Carrying a lower bound's operators from one molecule to another: two C–C σ bonds of methylcyclopropane with its C1–C2 bond stretched to 3.05 Å

Methylcyclopropane (C₄H₈, SMILES CC1CC1, with its heavy atoms numbered from the left), with its C1–C2 bond stretched from 1.51 to 3.05 Å. Bond lengths in Å: C2–C3 1.50. We keep 4 electrons in 4 localized RHF/6-31G orbitals, and freeze the other 28. Filled in the mean field: 1 = σ(C2–C3), 2 = σ(C1–C2). Empty: 3 = σ*(C1–C2), 4 = σ*(C2–C3).

Let a_p and b_p remove an up and a down electron from orbital p, and E_pq = a_p†a_q + b_p†b_q. Then H = Σ h_pq E_pq + ½ Σ (pq|rs) (E_pq E_rs − δ_qr E_ps) is defined by these rounded integrals, with h_pq = h_qp and (pq|rs) = (qp|rs) = (rs|pq). Any others are set to zero. That can drop small repulsion integrals, apart from their mean field, which we add to h. With that and the rounding, this H is only a model of the active space. Energies are in millihartree.
h11 = −1917, h22 = −1271, h33 = −1198, h44 = −1065, h12 = −38, h13 = 12, h14 = −119, h23 = 253, h24 = −43, h34 = 40
(11|11) = 652, (11|22) = 298, (11|33) = 331, (11|44) = 603, (22|22) = 398, (22|33) = 406, (22|44) = 298, (33|33) = 442, (33|44) = 335, (44|44) = 603
(12|12) = 14, (13|13) = 17, (14|14) = 151, (23|23) = 169, (24|24) = 14, (34|34) = 19
(11|12) = 4, (11|13) = 11, (11|14) = 9, (11|23) = −131, (11|24) = 32, (11|34) = −4, (22|12) = 15, (22|13) = −18, (22|14) = 59, (22|23) = −6, (22|24) = −3, (22|34) = −2, (33|12) = 14, (33|13) = −16, (33|14) = 74, (33|23) = −14, (33|24) = −3, (33|34) = 2, (44|13) = 13, (44|14) = 2, (44|23) = −134, (44|24) = 25, (44|34) = 3
(12|13) = −14, (12|14) = 19, (12|23) = −13, (12|24) = 9, (12|34) = −11, (13|14) = −13, (13|23) = 2, (13|24) = −9, (13|34) = 14, (14|23) = −46, (14|24) = −8, (14|34) = 11, (23|24) = −8, (23|34) = −9, (24|34) = −14

E₀ is the lowest energy of this finite-basis H for 4 electrons with total spin 0. ⟨H⟩ is linear in the moments γ_pq = ⟨E_pq⟩ and Γ(pq|rs) = ⟨E_pq E_rs⟩ − δ_qr γ_ps, the spin-free one- and two-electron reduced density matrices (RDMs). As H is real, we can take the state to be real, with γ_pq = γ_qp and Γ(pq|rs) = Γ(rs|pq) = Γ(qp|sr). Minimizing ⟨H⟩ over all values of the moments that meet a chosen set of necessary conditions is a semidefinite program, and gives a lower bound (the variational 2-RDM method, or bootstrap).

Our operators are the excitations E_pq, the triplet excitations M_pq = √6 b_p†a_q, the singlet pairs S_pq = b_q a_p + b_p a_q, the triplet pairs T_pq = √6 a_q a_p, the hole pairs S† and T†, and c_p = √2 a_p and c†. The square roots only clear fractions. Averaging a state over all directions of its spin leaves γ and Γ unchanged, so we always do so, for trial states too. Then γ and Γ determine the averages of our operators' products. Normal ordering gives
⟨E_pq†E_rs⟩ = δ_pr γ_qs + Γ(qp|rs)
⟨M_pq†M_rs⟩ = 3δ_pr γ_qs − Γ(qp|rs) − 2Γ(qs|rp)

The N-representability conditions that we impose are:
- Sum rules, two for the number of electrons and one for the total spin: Σ γ_pp = 4, Σ_r Γ(pq|rr) = 3γ_pq and Σ_r Γ(pr|rq) = 0.
- Box bounds: 0 ≤ γ_pp ≤ 2, 0 ≤ Γ(pp|qq) ≤ 4, and any other γ is within ±1 and Γ within ±2.
- ⟨A†A⟩ ≥ 0 for each single operator A above.
- The square O†O has ⟨O†O⟩ ≥ 0 for every real combination O of the operators in a chosen basis, so that their moment matrix ⟨A†B⟩ is positive semidefinite. It has a block for each type of operator, and the constant 1 counts as type E. Complete blocks give the P (S, T), Q (S†, T†) and G (E, M) conditions.

This H is small enough to diagonalize, so we do that first. To make a trial state, we take the main kets of the exact lowest state, and optimize and round their amplitudes. This trial state, which we don't normalize, gives an upper bound. In its kets, pq creates the singlet pair a_p†b_q† + a_q†b_p†, and pp creates a_p†b_p†.
ψ = 200|11 22⟩ − 87|11 33⟩ − 18|22 44⟩ + 8|33 44⟩ + 6|11 34⟩ − 4|12 34⟩ + 3|13 22⟩ + 2|22 34⟩ − |12 44⟩ − |13 44⟩ + |14 23⟩ + |14 33⟩ + |24 33⟩
Its energy is U ≈ −4253.189, and its correlation energy, counted from its first ket, is 91. The orbitals hold 1.98, 1.68, 0.32 and 0.02 electrons. By the gap we mean U minus the lower bound, and by a gain or loss a rise or fall of the lower bound. We also solve with complete blocks beforehand, and use that bound and E₀ to judge our progress and decide when to stop.

We start with these operators in the basis:
Complete blocks: S, S†, T, T†
The bound is then −4296.6.

At each step we look for single operators or small groups that would rule out the current minimizer, and shortlist them, mainly by cheap estimates that use ψ. We try each candidate by solving again, and keep the one that raises the bound most per operator. Those that we show or work through are picked afterwards: the winner, and a sample that favours large gains and violations. Choices are made before rounding, and ties or very near ties are broken arbitrarily. Gains, losses and computed bounds follow from the rounded gaps, so a very small gain or loss shows as zero. Moments, matrix entries, weights and other diagnostics are each rounded from unrounded values, so they can disagree in the last digits, or show as zero when small. Numbers are computed in floating point unless they are called proved. Proved bounds are rounded outwards, and the windows between them come from the printed numbers, as do percentages. By the minimizer we mean the optimal moments, taken near their analytic centre if they aren't unique.

The dual solution is a certificate: it writes ⟨H⟩ as the bound plus nonnegative terms, such as weighted squares. A term's slack is its value in ψ, so the slacks add up to the gap and show where the bound, or ψ, falls short. In a tight certificate, an operator's square can therefore have a large weight only if the operator nearly annihilates ψ. A certificate's split into squares isn't unique, so squares that we quote in different places can come from different splits. If a square averages to −v at the minimizer, forcing it up to zero should raise the bound by about kv²/2, where k is its stiffness. A new operator often gains more than that, since it allows other squares too. One extra solve gives the stiffness of every square: 1/k = gᵀ(∇²Φ)⁻¹g, where g is the gradient of that average with respect to the independent moments, and Φ = −μ Σ log det is the interior-point solver's barrier, summed over the blocks and scalar inequalities, at the central path's point with μ = gap/200.

Step 1. The gap is 43.4. We try 13 candidates, and show 8.
Slack in each block or other part of the certificate, leaving out any that rounds to zero: S 8.7, S† 7.5, T 13.6, T† 13.6.
Terms with most slack, taking at most one from each block: the square of T34 + 0.19 T12 − 0.07 T24 + 0.06 T14 + … with weight 49 has 9; the square of T12† + 0.19 T34† + 0.07 T13† + 0.06 T23† + … with weight 49 has 9.
(a) The minimizer has Γ(14|23) = 0.63 (0.05 in ψ; coefficient −92 in ⟨H⟩, counting every term with this moment), γ11 = 1.93, γ22 = 1.67, γ44 = 0.07, Γ(14|14) = −0.34, Γ(14|32) = 0.10, Γ(14|41) = 0.00 and Γ(23|32) = 0.00. For O = E14 − 0.3 E32 + 0.2 E41,
⟨O†O⟩ = [γ44 + Γ(14|41)] + 0.09[γ22 + Γ(23|32)] + 0.04[γ11 + Γ(14|41)] − 0.6Γ(14|23) + 0.4Γ(14|14) − 0.12Γ(14|32) = 0.07 + 0.15 + 0.08 − 0.38 − 0.14 − 0.01 = −0.23, against 0.15 in ψ.
Adding E14, E32 and E41 would give the enlarged matrix the lowest eigenvalue −0.21, whose eigenvector's square has stiffness 700, which suggests a gain of 15. They gain 21.4.
(b) The minimizer has γ33 = 0.33 and Γ(23|23) = −0.73. For O = E14 − 0.7 E23 − 0.6 E32,
⟨O†O⟩ = [γ44 + Γ(14|41)] + 0.49[γ33 + Γ(23|32)] + 0.36[γ22 + Γ(23|32)] − 1.4Γ(14|32) − 1.2Γ(14|23) + 0.84Γ(23|23) = 0.07 + 0.16 + 0.60 − 0.14 − 0.76 − 0.61 = −0.68, against 0.14 in ψ.
Adding E14, E23 and E32 would give eigenvalue −0.38 and stiffness 550, so we expect 40. They gain 30.4.
(c) The minimizer has Γ(33|44) = 0.12 (0.01 in ψ) and Γ(14|32) = 0.10 (−0.03 in ψ; coefficient −92 in ⟨H⟩). For A = M34 and B = M21,
⟨A†A⟩ = 3γ44 − 2Γ(33|44) − Γ(34|43) = 0.012
⟨A†B⟩ = −Γ(12|34) − 2Γ(14|32) = −0.164, ⟨B†B⟩ = 3γ11 − 2Γ(11|22) − Γ(12|21) = 0.81
So O = A + 0.2B has ⟨O†O⟩ = −0.021, against 0.084 in ψ.
Adding M21 and M34 would give eigenvalue −0.020 and stiffness 890, so we expect 0.2. They gain 0.2.
Gains from other candidates: E14 and E32 → 9.9; M13, M42 and M43 → 0.2; M21, M24 and M31 → 0.2; M23, M24 and M31 → 0.2; M24 and M31 → 0.1.
We keep E14, E23 and E32. To see why E23 and E32 go together, note that E23|11 33⟩ = E32|11 22⟩. These kets have amplitudes −87 and 200 in ψ, so they cancel in E23 + 0.43 E32. Its square averages to 0.0036 in ψ, against 0.32 for E23 alone. The new certificate has E32 in the square of E14 − 0.43 E23 − 0.32 E32, with weight 107, and its cross terms with E32 supply −69 of the coefficient −92 of Γ(14|23) in ⟨H⟩.

In tables, O combines the new operators, and perhaps some already in the basis, so that its square has a negative average at the minimizer.

Steps 2 and 3, showing only what we keep:
step | gap | add | O | ⟨O†O⟩ | in ψ | gain
2 | 12.97 | E41 | E14 − 0.1 E32 + 0.1 E41 | −0.027 | 0.0090 | 6.43
3 | 6.54 | E33 | E14 + 0.2 E33 + 0.1 E41 | −0.025 | 0.025 | 2.12

With 5 operators added, the gap is 4.42. We stop here, and accept this gap against the 1.594 that complete blocks would leave. We try removing each operator in turn, and drop T12, T13, T14, T23, T24 and T34, which add little. The gap is then 4.42.

The sum-of-squares certificate for the conditions that we chose, rounded to rational numbers and verified in exact arithmetic, proves E₀ ≥ −4257.61. These are some of its main squares:
weight | operator | slack
386 | E14 + 0.1 E41 − 0.09 E32 − 0.08 E23 + … | 0.57
99 | S11† − 0.22 S14† + 0.12 S13† + 0.1 S44† + … | 0.38
54 | S33 + 0.45 S23 + 0.44 S22 + 0.13 S14 + … | 0.09
32 | S22† + 0.43 S33† + 0.18 S14† − 0.06 S34† + … | 0.03
Note that E14|22 44⟩ = E41|11 22⟩. These kets have amplitudes −18 and 200 in ψ, so they cancel in E14 + 0.09 E41. Its square averages to 0.0019 in ψ, against 0.018 for E14 alone.
Note that S11†|22 44⟩ = S44†|11 22⟩. These kets have amplitudes −18 and 200 in ψ, so they cancel in S11† + 0.09 S44†. Its square averages to 0.00085 in ψ, against 0.033 for S11† alone.
Note that S33|11 33⟩ = S22|11 22⟩. These kets have amplitudes −87 and 200 in ψ, so they cancel in S33 + 0.43 S22. Its square averages to 0.0008 in ψ, against 0.63 for S33 alone.

With the trial state, we have proved −4257.61 ≤ E₀ ≤ −4253.18, a window of 4.43, or 4.9% of ψ's correlation energy. Our earlier diagonalization gave E₀ ≈ −4253.38, so the lower bound is off by 4.23 and the upper by 0.20.

The next molecule: Cyclobutanone (C₄H₆O, SMILES O=C1CCC1, with its heavy atoms numbered from the left), with its C4–H9 bond stretched from 1.09 to 1.25 Å. Bond lengths in Å: C4–C5 1.54. We keep 4 electrons in 4 localized RHF/6-31G* orbitals, and freeze the other 34. Filled in the mean field: 1 = σ(C4–C5), 2 = σ(C4–H9). Empty: 3 = σ*(C4–H9), 4 = σ*(C4–C5). We choose molecules whose active orbitals, when localized, have the same pattern of σ and π bonds, if any. We number each one's orbitals to match the last as well as we can, by their integrals and mean-field density, and carry each operator over by those numbers. H now has these integrals:
h11 = −2148, h22 = −1988, h33 = −1331, h44 = −1261, h12 = −118, h13 = −41, h14 = −163, h23 = −182, h24 = −52, h34 = −42
(11|11) = 692, (11|22) = 382, (11|33) = 400, (11|44) = 621, (22|22) = 636, (22|33) = 601, (22|44) = 388, (33|33) = 616, (33|44) = 409, (44|44) = 612
(12|12) = 15, (13|13) = 17, (14|14) = 151, (23|23) = 159, (24|24) = 18, (34|34) = 21
(11|12) = 13, (11|23) = 98, (11|24) = 29, (11|34) = 8, (22|12) = 20, (22|13) = 25, (22|14) = 88, (22|24) = 4, (22|34) = 9, (33|12) = 14, (33|13) = 18, (33|14) = 100, (33|34) = 2, (44|12) = 8, (44|13) = −2, (44|23) = 104, (44|24) = 21
(12|13) = 14, (12|14) = 11, (12|23) = 8, (12|24) = 14, (12|34) = 14, (13|14) = 6, (13|23) = −3, (13|24) = 13, (13|34) = 17, (14|23) = 42, (14|24) = −4, (14|34) = −6, (23|24) = 6, (23|34) = −6, (24|34) = 17

As before, we first diagonalize H, solve with complete blocks, and make a trial state:
ψ = 500|11 22⟩ − 57|11 33⟩ − 43|22 44⟩ + 6|12 34⟩ − 5|14 23⟩ + 5|33 44⟩ − 4|11 44⟩ − 4|12 33⟩ − 4|22 33⟩ − 3|12 44⟩
Its energy is U ≈ −5480.362, and its correlation energy, counted from its first ket, is 34. The orbitals hold 1.98, 1.97, 0.03 and 0.02 electrons.

With the same 31 operators, the bound is −5485.04 and the gap is 4.68. This is what removing some of them would lose, for the last H and for this one:
operator | loss before | loss now
E23 | 16.99 | 3.63
E33 | 2.12 | 0.29
S22 | 2.14 | 0.71
S23 | 2.15 | 1.65
S14† | 9.26 | 1.70
S23† | 2.35 | 1.24
T12† | 5.60 | 7.94

Step 1. The gap is 4.68. We try 23 candidates, and show 8.
Slack by part: E 0.29, S 1.82, S† 1.95, T† 0.62.
Terms with most slack: the square of S12† + 0.87 S13† + 0.26 S22† + 0.19 S14† + … with weight 59 has 1.5; the square of S24 + 0.96 S34 − 0.2 S14 + 0.14 S13 + … with weight 62 has 1.4; the square of T23† − 0.97 T14† − 0.05 T12† + 0.04 T13† + … with weight 115 has 0.5.
(a) The minimizer has Γ(33|44) = 0.022 (0.002 in ψ), Γ(44|44) = 0.021 (0.015 in ψ), γ33 = 0.028, γ44 = 0.022, Γ(33|33) = 0.027 and Γ(34|43) = 0.000. For O = M33 + M44,
⟨O†O⟩ = [3γ33 − 3Γ(33|33)] + [3γ44 − 3Γ(44|44)] − 2[Γ(33|44) + 2Γ(34|43)] = 0.003 + 0.003 − 0.044 = −0.038, against 0.0023 in ψ.
Adding M33 and M44 would give eigenvalue −0.021 and stiffness 6000, so we expect 1.3. They gain 0.65.
(b) The minimizer has Γ(13|24) = −0.14 (0.00 in ψ; coefficient 26 in ⟨H⟩). For A = M23, B = M32 and C = M41,
⟨A†A⟩ = 3γ33 − 2Γ(22|33) − Γ(23|32) = 0.083
⟨A†B⟩ = −3Γ(23|23) = 0.682, ⟨B†B⟩ = 3γ22 − 2Γ(22|33) − Γ(23|32) = 5.91
⟨A†C⟩ = −2Γ(13|24) − Γ(14|23) = 0.35, ⟨B†C⟩ = −2Γ(12|34) − Γ(14|32) = 0.01, ⟨C†C⟩ = 3γ11 − 2Γ(11|44) − Γ(14|41) = 5.93
So O = A − 0.1B − 0.06C has ⟨O†O⟩ = −0.015, against 0.015 in ψ.
Adding M23, M32 and M41 would give eigenvalue −0.015 and stiffness 8100, so we expect 0.91. They gain 1.00.
(c) The minimizer has Γ(23|44) = −0.013 (0.000 in ψ; coefficient 208 in ⟨H⟩). For A = E23, B = E44 and C = E32,
⟨A†A⟩ = γ33 + Γ(23|32) = 0.0282
⟨A†B⟩ = Γ(23|44) = −0.0134, ⟨B†B⟩ = γ44 + Γ(44|44) = 0.043
⟨A†C⟩ = Γ(23|23) = −0.227, ⟨B†C⟩ = Γ(23|44) = −0.013, ⟨C†C⟩ = γ22 + Γ(23|32) = 1.97
So O = A + 0.3B + 0.12C has ⟨O†O⟩ = −0.0030, against 0.0050 in ψ.
Adding E44 would give eigenvalue −0.0052 and stiffness 2400, so we expect 0.03. It gains 0.07.
Gains from other candidates: E24 and E31 → 0.24; M11 and M22 → 0.65; M11, M22 and M33 → 0.73; M11 and M33 → 0.41; M14, M32 and M41 → 0.99.
We keep M23, M32 and M41.

Step 2. The gap is 3.68. We try 30 candidates, and show 9.
add | lowest eigenvector of the enlarged matrix | eigenvalue −v | eigenvector's square in ψ | k | kv²/2 | gain
E12, E13 | 0.8 E13 − 0.5 E23 + 0.3 E12 + 0.1 E14 + … | −0.0059 | 0.0019 | 4900 | 0.09 | 0.17
E13 | 0.8 E13 − 0.6 E23 + 0.2 E14 − 0.08 E32 + … | −0.0039 | 0.00054 | 12000 | 0.09 | 0.12
E31 | 0.9 E23 − 0.4 E14 + 0.09 E32 − 0.024 E31 + … | −0.0011 | 0.00089 | 160000 | 0.10 | 0.15
E44 | E23 + 0.3 E44 + 0.1 E32 − 0.07 E33 + … | −0.0030 | 0.0030 | 4500 | 0.02 | 0.05
M11 | 0.8 M23 − 0.6 M11 − 0.09 M32 − 0.04 M41 | −0.0062 | 0.0068 | 1900 | 0.04 | 0.05
M14 | 0.7 M14 + 0.7 M23 − 0.1 M32 − 0.09 M41 | −0.025 | 0.0064 | 740 | 0.23 | 0.26
M24 | M23 + 0.2 M24 − 0.1 M32 − 0.04 M41 | −0.0015 | 0.0052 | 18000 | 0.02 | 0.06
M31 | M23 − 0.1 M32 − 0.04 M41 + 0.021 M31 | −0.0027 | 0.0065 | 25000 | 0.09 | 0.16
M44 | 0.8 M23 + 0.6 M44 − 0.09 M32 − 0.04 M41 | −0.0056 | 0.0066 | 1900 | 0.03 | 0.04
We keep M14, which moves an electron from σ*(C4–C5) to σ(C4–C5) and flips its spin. Note that M14|22 44⟩ = −M41|11 22⟩. These kets have amplitudes −43 and 500 in ψ, so they cancel in M14 − 0.086 M41. Its square averages to 0.0011 in ψ, against 0.045 for M14 alone. The new certificate has M14 in the square of M14 + 0.48 M23 − 0.11 M41 − 0.09 M32, with weight 22, and its cross terms with M14 supply 7.8 of the coefficient 26 of Γ(13|24) in ⟨H⟩.

With 4 operators added, the gap is 3.42. We stop here, and accept this gap against the 1.048 that complete blocks would leave. We try removing each operator in turn, and drop T34†, which adds little. The gap is then 3.46.

The sum-of-squares certificate for the conditions that we chose, rounded to rational numbers and verified in exact arithmetic, proves E₀ ≥ −5483.83. These are some of its main squares:
weight | operator | slack
396 | E14 + 0.09 E41 + 0.05 E32 + 0.04 E23 + … | 0.17
311 | E23 + 0.12 E32 + 0.04 E41 + … | 0.14
73 | S22† − 0.37 S23† + 0.11 S33† + 0.1 S14† + … | 0.18
34 | M23 + 0.29 M14 − 0.13 M32 − 0.06 M41 | 0.14
Since E14 takes an electron from the nearly empty σ*(C4–C5), it nearly annihilates ψ, and its square averages to only 0.017 there.

With the trial state, we have proved −5483.83 ≤ E₀ ≤ −5480.36, a window of 3.47, or 10% of ψ's correlation energy. Our earlier diagonalization gave E₀ ≈ −5480.50, so the lower bound is off by 3.33 and the upper by 0.14.

Here is a summary, with the gap that each H has if we give it the final basis, or complete blocks:
molecule | gap at first | added | dropped | kept | gap then | with the final basis | with complete blocks
1 | 43.4 | 5 | 6 | 31 | 4.42 | 4.67 | 1.594
2 | 4.68 | 4 | 1 | 34 | 3.46 | 3.46 | 1.048